Quantum Max Cut on a graph with 6 vertices and 8 edges

On 6 qubits, hᵢⱼ = (1 − SWAPᵢⱼ)/2 projects on a singlet. Bound the top eigenvalue λ of Σ hᵢⱼ over the 8 edges 1–2, 2–3, 2–4, 2–5, 3–4, 4–5, 4–6, 5–6.

Bounds are rounded outwards (lower ones down, upper ones up). Percentages come from the printed bounds, and the share of λ that the matching achieves is rounded down.

Any state's score bounds λ from below. A maximum cut, {1,3,5,6} | {2,4}, misses 2–4, 5–6, and scores 6/2 as a product state. Singlets on the matching 1–2, 3–4, 5–6 leave 1/4 on the other edges, and score 3 + 5/4 = 4.25.

From above, a star of d edges has Σh ≤ (d+1)/2, so the positive parts of 2⟨h⟩ − 1 form a fractional matching. Its dual, yᵢ + yⱼ ≥ 1 with y = 1 on {2,4,5} (0 elsewhere), gives λ ≤ (8 + 3)/2 = 5.5.

Squares of Hermitian operators are nonnegative, and expand by h² = h and {hᵢⱼ, hᵢₖ} = (hᵢⱼ + hᵢₖ − hⱼₖ)/2.
  (3 − 2(h₁₂ + h₂₅))² = 9 − 6(h₁₂ + h₂₅) − 2h₁₅, weight 1
  (3 − 2(h₂₃ + h₂₄ + h₃₄))² = 9 − 6(h₂₃ + h₂₄ + h₃₄), weight 1
  (3 − 2(h₄₅ + h₄₆ + h₅₆))² = 9 − 6(h₄₅ + h₄₆ + h₅₆), weight 1
The weighted sum is ≥ 0, with constant 9 + 9 + 9 = 27. Dropping non-edges, each coefficient of −h should reach 6:
  1–2: 6
  2–3: 6
  2–4: 6
  2–5: 6
  3–4: 6
  4–5: 6
  4–6: 6
  5–6: 6
So λ ≤ 27/6 = 4.5.

Diagonalization certifies 4.38922 ≤ λ ≤ 4.38923. Measured from the lower end, the stars are 25% off and these squares 2.5%. At level k of a hierarchy, a semidefinite program finds the best sum of squares of degree-k polynomials in Paulis or swaps:
  Pauli level 1 (15 moments): λ ≤ 5.6484, 29% off
  swap level 1 (60 moments): λ ≤ 4.4000, 0.25% off
  Pauli level 2 (60 moments): λ ≤ 4.38923, <0.001% off
  swap level 2 (75 moments, 0.2 s): λ ≤ 4.38923, <0.001% off

Uncertified ⟨h⟩ at swap level 1 (in brackets, the top eigenstate): 0.88 (0.89) on 1–2, 0.29 (0.26) on 2–3, 0.25 (0.25) on 2–4, 0.56 (0.55) on 2–5, 0.96 (0.98) on 3–4, 0.30 (0.30) on 4–5, 0.32 (0.26) on 4–6, 0.85 (0.89) on 5–6. The relaxation puts 4.005 on the 10 pairs within {1,2,4,5,6}, where a total spin ≥ 1/2 allows (5 − 1)(5 + 3)/8 = 4. That constraint alone gives 4.3997, closing 3% of the gap.

Total spin 3 scores 0. For each lower total spin S, the top eigenvalue, and its bound from swap level 1 with ⟨hS²⟩ = S(S+1)⟨h⟩ imposed:
  S = 2, irrep [5,1], dimension 6 − 1 = 5: x/2 ≈ 2.651, where x² − 7x + 9 = 0; bound 2.652
  S = 1, irrep [4,2], dimension 15 − 6 = 9: 4.139; bound 4.145
  S = 0, irrep [3,3], dimension 20 − 15 = 5: x/2 ≈ 4.389, where x³ − 18x² + 101x − 176 = 0; bound 4.390
Only S = 0 has a bound reaching λ.

By the printed squares alone, the matching achieves 4.25/4.5 ≥ 94.4% of λ.